Ground-state phase diagram of the hard-core lattice gas on the stacked triangular lattice

The infinite stacked triangular lattice consists of the integer points (x, y, z), with metric R² = x² + xy + y² + 2z². Each site has an occupation n = 0 or 1, and H = Σ V nᵢnⱼ − Σ μ nᵢ, counting each pair once, with couplings labelled by symmetry class. No two particles may form a pair of class 1, 2, 3 or 3′.

class | R² | example | pairs per site
1 | 1 | (0,0,0) to (1,0,0) | 3
2 | 2 | (0,0,0) to (0,0,1) | 1
3 | 3 | (0,0,0) to (1,0,1), Δz = ±1 | 6
3′ | 3 | (0,0,0) to (1,1,0), Δz = 0 | 3
4 | 4 | (0,0,0) to (2,0,0) | 3
6 | 6 | (0,0,0) to (2,0,1) | 6

Bound the ground-state energy per site, E₀, for all real V₄, V₆ and μ.

With spatial averages θ = ⟨n⟩ and P = ⟨nᵢnⱼ⟩, the energy per site is E = −μθ + 3V₄P₄ + 6V₆P₆. An inequality that holds in every state of a small cluster can be averaged over all the cluster's symmetry images. That makes it a linear constraint on these moments in any configuration, periodic or not. Below, a, b, c, … are the values on a cluster's sites, in order, and brackets give the classes of their pairs.

On the right triangle a (0,0,0), b (2,0,0), c (0,0,1) [ac excluded; ab in class 4; bc in 6], the integer N = a−b+c has ⟨N⟩ = θ and ⟨N²⟩ = 3θ − 2P₄ − 2P₆, so N(N−1) ≥ 0 gives L₁ = θ − P₄ − P₆ ≥ 0.
On the triangle a (0,0,0), b (0,2,0), c (2,0,1) [ab in 4; ac, bc in 6], (a+b−c)(a+b−c−1) ≥ 0 gives L₂ = θ + P₄ − 2P₆ ≥ 0.
On a (1,−1,0), b (2,−1,0), c (0,0,0), d (1,0,0), e (2,0,0), f (0,1,0), g (1,1,0), k (0,0,1), l (1,0,1), m (0,1,1), o (1,1,1), add these lines, whose means follow the arrows:
  2b − (a + c + d + e + f + g + k + l + m + o) → −8θ
  ag + ce − 2bf → 0, in class 4
  ao + ek − 2bm → 0, in class 6
  am + co + em + gk − 2(bk + bo) → 0, in a further class 5, with R² = 5
Over 24 allowed states the least sum is −1, so L₃ = 1 − 8θ ≥ 0.
On a (2,−1,0), b (0,0,0), c (1,0,0), d (2,0,0), e (0,1,0), f (1,1,0), g (2,1,0), k (0,2,0), l (1,0,1), m (2,0,1), o (0,1,1), p (1,1,1), r (2,1,1), s (0,2,1), t (1,2,1), add:
  −(d + e) − 2(a + b + c + f + l + m + o + p) → −18θ
  2(ae + ag + bd + bk) − (dk + eg) → 6P₄
  2(ao + ar + bm + bs) − (ds + er) → 6P₆
  2(ap + bp) + do + em − (dt + et) − 2(gs + kr) → 0, in class 5
Over 66 allowed states the least sum is −2, so L₄ = 1 − 9θ + 3P₄ + 3P₆ ≥ 0.
On a (0,−1,0), b (1,−1,0), c (2,−1,0), d (−1,0,0), e (0,0,0), f (1,0,0), g (2,0,0), k (−1,1,0), l (0,1,0), m (1,1,0), o (−1,2,0), p (0,2,0), r (0,−1,1), s (1,−1,1), t (2,−1,1), u (−1,0,1), v (0,0,1), w (1,0,1), β (2,0,1), γ (−1,1,1), ζ (0,1,1), η (1,1,1), κ (−1,2,1), ξ (0,2,1), add:
  2(ac + al + bk + bm + cl + df + do + eg + ep + fo + gp + km + rt + rζ + sγ + sη + tζ + uw + uκ + vβ + vξ + wκ + βξ + γη) → 48P₄
  −2(at + aζ + bγ + bη + cr + cζ + dw + dκ + eβ + eξ + fu + fκ + gv + gξ + ks + kη + lr + lt + ms + mγ + ou + ow + pv + pβ) → −48P₆
  aγ + bu + bβ + cη + ds + gs + kr + kξ + mt + mκ + oη + pγ − 2(bζ + eη + fγ + kw + ls + mv) → 0, in class 5
Over 403 allowed states the least sum is −2, so L₅ = 1 + 24P₄ − 24P₆ ≥ 0.

These, with the obvious P₄ ≥ 0 and P₆ ≥ 0, enclose a polytope with 7 vertices. As E is linear, its least value at a vertex bounds E₀ from below.

vertex | k with Lₖ = 0 | θ | P₄ | P₆ | E
I | 1, 2 | 0 | 0 | 0 | 0
II | 1, 3 | 1/8 | 1/8 | 0 | (3V₄ − μ)/8
III | 1, 2, 3, 5 | 1/8 | 1/24 | 1/12 | (V₄ + 4V₆ − μ)/8
IV | 3, 4 | 1/8 | 1/24 | 0 | (V₄ − μ)/8
V | 3, 4, 5 | 1/8 | 0 | 1/24 | (2V₆ − μ)/8
VI | 4 | 1/9 | 0 | 0 | −μ/9
VII | 2, 5 | 1/12 | 0 | 1/24 | (3V₆ − μ)/12

Periodic structures realize these:
I: the empty lattice.
II: particles only at (0,0,0), with periods (2,0,0), (0,2,0), (0,0,2) (8-site cell, space group P6/mmm).
III: particles only at (0,0,0), with periods (2,0,0), (0,2,1), (0,2,−1) (8-site cell, space group Immm).
IV: particles only at (0,0,0), with periods (2,−2,0), (1,1,1), (1,1,−1) (8-site cell, space group Cmmm).
V: particles only where 3x + y + 4z ≡ 0 mod 8 (8-site cell, space group Fmmm).
VI: particles only at (0,0,0), with periods (2,−1,−1), (1,1,1), (1,−2,1) (9-site cell, space group R-3m).
VII: particles only at (0,0,0), with periods (2,0,1), (0,2,−1), (−2,2,1) (12-site cell, space group R-3m).

As all 7 are realized, the bound is always exact. A realized vertex is a ground state wherever no adjacent vertex (in brackets) is lower:
I: 3V₄ ≥ μ (II), V₄ + 4V₆ ≥ μ (III), μ ≤ 0 (VI), 3V₆ ≥ μ (VII).
II: μ ≥ 3V₄ (I), 2V₆ ≥ V₄ (III), V₄ ≤ 0 (IV).
III: μ ≥ V₄ + 4V₆ (I), V₄ ≥ 2V₆ (II), V₄ + 2V₆ ≤ 0 (V), μ ≥ 3V₄ + 6V₆ (VII).
IV: V₄ ≥ 0 (II), 2V₆ ≥ V₄ (V), μ ≥ 9V₄ (VI).
V: V₄ + 2V₆ ≥ 0 (III), V₄ ≥ 2V₆ (IV), μ ≥ 18V₆ (VI), μ ≥ 0 (VII).
VI: μ ≥ 0 (I), 9V₄ ≥ μ (IV), 18V₆ ≥ μ (V).
VII: μ ≥ 3V₆ (I), 3V₄ + 6V₆ ≥ μ (III), μ ≤ 0 (V).

The last table starts from the box in which each moment has its own range, and admits the Lₖ by cluster size. It counts the region's vertices and those that a structure realizes. The searches whose results were kept took 0.9 s, with candidate clusters and inequalities already listed.

inequalities | vertices | realized | relative volume
none | 8 | 1 | 3830
up to 3 sites | 5 | 1 | 532
up to 11 sites | 5 | 3 | 1.04
up to 15 sites | 7 | 6 | 1.02
up to 24 sites | 7 | 7 | 1.00